Band bottom of a rectangular array of quantum dots with plane group p2mg

A particle in the infinite continuum has H = −∇²/(4π²) + V. The cell is spanned by perpendicular vectors of lengths 1 and 1.5. With centres in fractional coordinates, V = −6 in discs of radius 0.29 centred at (1/4, 0.85) and (3/4, 0.15); and V = 0 elsewhere. Bound its least energy E₀.

Bounds are rounded outwards (lower ones down, upper ones up), and each term in a sum's upper bound is rounded up. Percentage widths come from the printed numbers.

The discs fill f = 2×π×0.29²/1.5 ≈ 0.35228 of the cell. So ⟨V⟩ ≈ −2.1137, its variance is σ² ≈ 8.2144, and −6 ≤ E₀ ≤ −2.11. Wave vectors are listed in the reciprocal basis, so exp(2πi G·r) is periodic for integers G = (h, j), and |G|² = h² + (4/9)j². The ground state is periodic, and every wave but the constant has kinetic energy t = |G|² ≥ 4/9. Temple's bound fails, since 4/9 − 6 doesn't exceed ⟨V⟩. Capping all those t at 4/9 lowers H to 4/9 + V minus 4/9 times the projector on the constant. So E is a lower bound if 4/9 + V − E is positive, with harmonic mean at least 4/9. At E = −5.72 that mean is 1/(0.35228/(4/9 − 0.28) + 0.64772/(4/9 + 5.72)) ≈ 0.445.

The Fourier coefficients are V(G) = V f F S, where F = 2J₁(x)/x at x = 2π|G| × radius, and S is the mean of exp(−2πi G·r) over the centres. Let w sum |V(G)|² over a set of equivalent G, so that by Parseval the w total σ². Among the first shells, it vanishes for (1, 0). Off the constant, H ≥ t − 6, so by the Schur complement any E below −50/9 with Σ w/(t − 6 − E) ≤ ⟨V⟩ − E is a lower bound. Try E = −6.53, with F and w calculated from unrounded values:

G | count | t | x | F | S | w | w/(t + 0.53) ≤
(0, 1) | 2 | 4/9 | 1.21 | 0.827 | 0.588 | 2.1090 | 2.165
(1, 1) | 4 | 13/9 | 2.19 | 0.509 | 0.809 | 3.03076 | 1.535
(0, 2) | 2 | 16/9 | 2.43 | 0.423 | −0.309 | 0.1526 | 0.067
(1, 2) | 4 | 25/9 | 3.04 | 0.214 | 0.951 | 0.74133 | 0.225
(2, 0) | 2 | 4 | 3.64 | 0.042 | −1 | 0.01595 | 0.004
(0, 3) | 2 | 4 | 3.64 | 0.042 | −0.951 | 0.01443 | 0.004
(2, 1) | 4 | 40/9 | 3.84 | −0.002 | −0.588 | 2.53×10⁻⁵ | 0.001

The remaining 2.1503, or 26% of σ², has t ≥ 5 and adds at most 0.389. The total, 4.390, is under ⟨V⟩ − E ≥ 4.416, so E₀ ≥ −6.53, which is worse than −5.72, and even than min V.

In real space, cut out a disc of radius 0.336 around each dot, with a free (Neumann) wall, which can only lower the energy. These don't overlap, and H ≥ 0 between them. At E = −5.12 the radial solution J₀(qr) has q ≈ 5.894, no node, and u′/u ≈ −8.68 at r = 0.29. The outer solution, with decay rate 14.22 and no slope at the wall, has the lower value −8.73 there. Joined, they make a positive u with Hu ≥ Eu, so E₀ ≥ −5.12, which is better than −5.72.

Now keep all waves below t = Λ, and write [g] for a function's matrix in them. Schur's bound subtracts ([V²] − [V]²)/(Λ − 6 − E) from [V]. Capping the kinetic energy at Λ replaces [V] by [1/(Λ + V − E)]⁻¹ − Λ + E, since a positive g is at least [1/g]⁻¹. Either way, E is a lower bound if t plus that matrix has no eigenvalue below E.

waves | Λ | Ritz (upper) | Schur | capped | width/(⟨V⟩ − E₀) | time
1 | 4/9 | −2.11 | −7.18 | −5.72 | 129% | 4 ms
9 | 16/9 | −4.21 | −6.66 | −5.28 | 38% | 5 ms
27 | 52/9 | −4.87 | −5.12 | −5.01 | 5.0% | 5 ms
65 | 136/9 | −4.902 | −4.945 | −4.937 | 1.3% | 10 ms
199 | 388/9 | −4.9106 | −4.9190 | −4.9183 | 0.28% | 55 ms
599 | 128 | −4.9126 | −4.9144 | −4.9143 | 0.061% | 0.6 s

So −4.9143 ≤ E₀ ≤ −4.9126. The table's percentages take ⟨V⟩ − E₀ as 2.7989. From 65 waves on, the width falls about as Λ^−1.4. The Ritz state has kinetic energy 0.79, and 95% of its weight in the discs, which fill 35%.

Second-order perturbation theory has Σw/t ≈ 4.7453 + 2.0982 + 0.0858 + 0.2669 + 0.0040 + 0.0036 + 6×10⁻⁶, plus at most 0.431. Its energy, in [−9.75, −9.31], is provably too low.

At other strengths:

V scaled by | ⟨V⟩ | capped, one wave | E₀ from 199 waves
−1 | 2.11 | 0.14 | [0.360, 0.363]
0.25 | −0.53 | −1.25 | [−0.901, −0.899]
1 | −2.11 | −5.72 | [−4.9183, −4.9106]
4 | −8.45 | −23.72 | [−22.621, −22.588]